33 particles with the Coulomb repulsion 1/r in a periodic 2D cell

33 identical classical particles lie in a periodic cell of area 33, which is a 1 : √2 rectangle. They and their images interact by v(r) = 1/r, in a uniform neutralizing background. Enclose e₀, the least value of the energy per particle e.

Bounds, including those on the frustration, are rounded outwards (lower ones down, upper ones up) after allowing for numerical error, which can move even a round value. Gaps come from the printed bounds.

The edges are 4.831, 6.831, and the wave exp(2πik·x) with indices (n₁ n₂) has k² = q/46.669, where q = 2n₁² + n₂². Take Ewald's split v = s + w with s = erfc(√π r)/r, and let a hat denote the Fourier transform. Then e = b + ½ Σ s(r) + ½ Σ m ŵ(k). The first sum is over a particle's partners and images, averaged over particles, and the second over k ≠ 0, with m = |Σ exp(2πik·x)|²/1089. The constant is b = [−ŝ(0) − w(0)]/2 = −2. Both sums are nonnegative, so e₀ ≥ −2.0001.

A Bravais lattice fits if its reciprocal basis has integer indices with determinant ±33. The best found are:
basis | q | first three r (partners) | ½ Σ s | ½ Σ m ŵ | e, at most
(1 7) (5 2) | 51, 54 | 1.045 (2), 1.076 (2), 1.105 (2) | 0.019995 | 0.019995 | −1.96001
(3 5) (3 −6) | 43, 54 | 0.96 (2), 1.076 (2), 1.251 (2) | 0.02473 | 0.02473 | −1.95054
(4 3) (3 −6) | 41, 54 | 0.937 (2), 1.076 (2), 1.334 (2) | 0.0273 | 0.0273 | −1.9454
(1 6) (5 −3) | 38, 59 | 0.902 (2), 1.124 (2), 1.317 (2) | 0.0314 | 0.0314 | −1.9372
None of 304 numerical descents beats the first.

Following Delsarte and Yudin, move a function g(x) = Σ g_k cos(2πk·x)/33 from the first sum to the second. Both stay nonnegative if g lies below s summed over images and g_k ≥ −ŵ(k), and the bound rises by [g₀ − g(0)]/2. Linear programs find g, and Taylor bounds on boxes prove the inequality. Gaps are relative to the 0.0400 between b and the upper bound. Unused waves have g_k = 0, so their ½ Σ m ŵ is dropped, which is listed for the best trial on the same scale. The relaxed (dual) optimum can give an unused wave an impossible m ≤ −0.002, and the first with k² < 5.5 is named.
q up to | waves | lower bound | gap | dropped | violated | seconds
12 | 30 | −1.9966 | 91% | 50% | m(0 4) = −0.27 | 0.09
27 | 64 | −1.9842 | 60% | 50% | m(2 5) = −0.40 | 0.1
51 | 116 | −1.9796 | 49% | 29% | m(5 4) = −0.072 | 0.6
102 | 234 | −1.96062 | 1.5% | under 0.1% | m(7 3) = −0.15 | 0.8 (second of two passes)
153 | 348 | −1.96022 | 0.53% | under 0.1% | m(9 0) = −0.044 | 1.3
233 | 518 | −1.96020 | 0.48% | under 0.1% | m(6 13) = −0.095 | 2.0
So −1.96020 ≤ e₀ ≤ −1.96001.

Some waves of the best certificate, with m averaged over those related by symmetry (uncertified; 0 means zero within the solvers' tolerance):
indices | number | q | k | ŵ | ŵ + g_k | m, relaxed | m, trial
(0 1) | 2 | 1 | 0.146 | 4.88 | 4.92 | 0 | 0
(1 0) | 2 | 2 | 0.207 | 2.92 | 2.95 | 0 | 0
(1 1) | 4 | 3 | 0.254 | 2.07 | 2.10 | 0 | 0
(1 6) | 4 | 38 | 0.902 | 0.0263 | 0.00914 | 0 | 0
(4 3) | 4 | 41 | 0.937 | 0.0201 | 0.00535 | 0 | 0
(3 5) | 4 | 43 | 0.960 | 0.0168 | 0.0028 | 0 | 0
(2 6) | 4 | 44 | 0.971 | 0.0154 | 0.0024 | 0 | 0
(4 4) | 4 | 48 | 1.014 | 0.0109 | 0.00022 | 0 | 0
(0 7) | 2 | 49 | 1.025 | 0.00997 | 2.7×10⁻⁵ | 0 | 0
(5 0) | 2 | 50 | 1.035 | 0.00915 | 0 | 0.029 | 0
(1 7) | 4 | 51 | 1.045 | 0.00840 | 0 | 0.26 | 0.50
(5 1) | 4 | 51 | 1.045 | 0.00840 | 0 | 0.21 | 0
(3 6) | 4 | 54 | 1.076 | 0.00652 | 0 | 0.25 | 0
(5 2) | 4 | 54 | 1.076 | 0.00652 | 0 | 0.25 | 0.50
(2 7) | 4 | 57 | 1.105 | 0.00507 | 0 | 0.22 | 0
(4 5) | 4 | 57 | 1.105 | 0.00507 | 0 | 0.29 | 0.50
(5 3) | 4 | 59 | 1.124 | 0.00429 | 0 | 0.016 | 0
(0 8) | 2 | 64 | 1.171 | 0.00284 | 0.00017 | 0 | 0
(1 8) | 4 | 66 | 1.189 | 0.00242 | 0.00039 | 0 | 0
(5 4) | 4 | 66 | 1.189 | 0.00242 | 0.00082 | 0 | 0
Over all waves, and from unrounded values, the trial's ½ Σ (ŵ + g_k) m is under 1% of the gap, and its pairs' s − g is the rest.

The infinite triangular crystal has e = −1.960516. This cell provably frustrates it, by between 0.00031 and 0.00051 per particle.